Three different atoms in a one-dimensional trap

Atoms A, B and C of masses 1, 2 and 1 move on a continuous line, each in a harmonic trap with ħ = ω = 1. Pairs repel by gδ(x − x′), with g(AB) = 0.5, g(AC) = 2 and g(BC) = 2. E is the third level of even parity of the internal motion, without the centre of mass's ½.

Bounds are rounded outwards (lower ones down, upper ones up). Gaps come from the printed numbers.

In mass-scaled coordinates this is a plane oscillator, where a pair of reduced mass μ makes a δ line of strength γ = g√μ: 0.5√(2/3) = 0.40825 for AB, 2√(1/2) = 1.4142 for AC and 2√(2/3) = 1.6330 for BC. Each ordering fills a wedge of angle φ, with cos²φ = (2/3) × (1/2)/1² = 1/3 (54.736°) for BAC, cos²φ = (2/3) × (2/3)/2² = 1/9 (70.529°) for ABC and cos²φ = (1/2) × (2/3)/1² = 1/3 (54.736°) for ACB. Free levels are 1, 3, 3, 3, 5, 5, 5, 5, …, and hard cores on all three pairs give 1 + 180°/54.736° in ACB, so 3 ≤ E ≤ 4.289.

In the free states with (2, 0), (1, 1) and (0, 2) quanta along and across AB, √π V = 0.40825 × [[1, 0, 0], [0, 0, 0], [0, 0, 1/2]] + 1.4142 × [[1/3, 0, 1/3], [0, 2/3, 1/3], [1/3, 1/3, 1/2]] + 1.6330 × [[11/27, 4/27, 4/27], [4/27, 8/27, −10/27], [4/27, −10/27, 43/54]] ≈ [[1.545, 0.242, 0.713], [0.242, 1.427, −0.133], [0.713, −0.133, 2.212]], with eigenvalues 0.936, 1.582 and 2.666, so first order estimates 3 + 1.582/√π = 3.893.

Weinstein weakens each line by letting it act on only n Hermite modes. With G their free resolvent, each negative eigenvalue of 1/γ + G(ε) is a level lifted above ε. Take ε = 3.19 and the mode exp(−x²/2), which leaves 2.69 for the motion across. On one line G = Γ(−1.095)/2Γ(−0.595) = −1.3902. Between lines √π G = Σⱼ C(2j, j) 4⁻ʲ cos²ʲφ/(2j + 1 − ε):
AB and AC: −1/2.19 − (1/6)/0.19 + (1/24)/1.81 + (5/432)/3.81 + (35/10368)/5.81 + …, so the whole series gives G = −0.7374
AB and BC: −1/2.19 − (1/18)/0.19 + (1/216)/1.81 + (5/11664)/3.81 + 4.17×10⁻⁵/5.81 + …, so G = −0.4211
AC and BC: −1/2.19 − (1/6)/0.19 + (1/24)/1.81 + (5/432)/3.81 + (35/10368)/5.81 + …, so G = −0.7374.
On AB, AC and BC, 1/γ + G = [[2.4495 − 1.3902, −0.7374, −0.4211], [−0.7374, 0.7071 − 1.3902, −0.7374], [−0.4211, −0.7374, 0.6124 − 1.3902]], with eigenvalues −1.71, −0.032 and 1.34. Of four free levels under 3.19, two can stay, so E ≥ 3.19. At 3.24, [[1.379, −0.628, −0.381], [−0.628, −0.363, −0.628], [−0.381, −0.628, −0.458]] lifts one of four, too few.

Rayleigh–Ritz with polynomials in each wedge's polar coordinates gives upper bounds. Gaps are relative to the shift from 3, about 0.540.
n | trial functions | lower | upper | gap | time
1 | hard cores | 3.19 | 4.29 | 204% | 70 ms
2 | 19 | 3.539 | 3.562 | 4.3% | 70 ms
4 | 61 | 3.540172 | 3.540271 | 0.018% | 80 ms
8 | 127 | 3.540243 | 3.540264 | 0.0039% | 0.13 s
16 | 271 | 3.5402579 | 3.5402637 | 0.0011% | 0.28 s
32 | 433 | 3.5402618 | 3.5402637 | 0.00035% | 0.92 s
So 3.5402618 ≤ E ≤ 3.5402637. Eight modes give 3.478 without AB (whose trial ⟨V⟩ is 0.071), 3.521 without AC (whose trial ⟨V⟩ is 0.003) and 3.404 without BC (whose trial ⟨V⟩ is 0.259).

The same methods enclose the other low levels of this symmetry.
level | free | bounds (lower at n = 8) | all cores hard
lowest | 1 | [2.12456, 2.12547] | 1 + 180°/70.529° ≈ 3.552 in ABC
second | 3 | [3.423308, 3.423356] | 1 + 180°/54.736° ≈ 4.289 in BAC
fourth | 3 | [3.9875, 3.9897] | 3 + 180°/70.529° ≈ 5.552 in ABC
fifth | 5 | [5.172251, 5.172254] | 1 + 360°/70.529° ≈ 6.104 in ABC
sixth | 5 | [5.37565, 5.37576] | 3 + 180°/54.736° ≈ 6.289 in BAC

Scaling all couplings:
g(AB), g(AC), g(BC) | lower at n = 16 | upper
0.05, 0.2, 0.2 | 3.0839320 | 3.0839321
0.25, 1, 1 | 3.3363473 | 3.3363488
1, 4, 4 | 3.7871239 | 3.7871320
5, 20, 20 | 4.1715933 | 4.1715936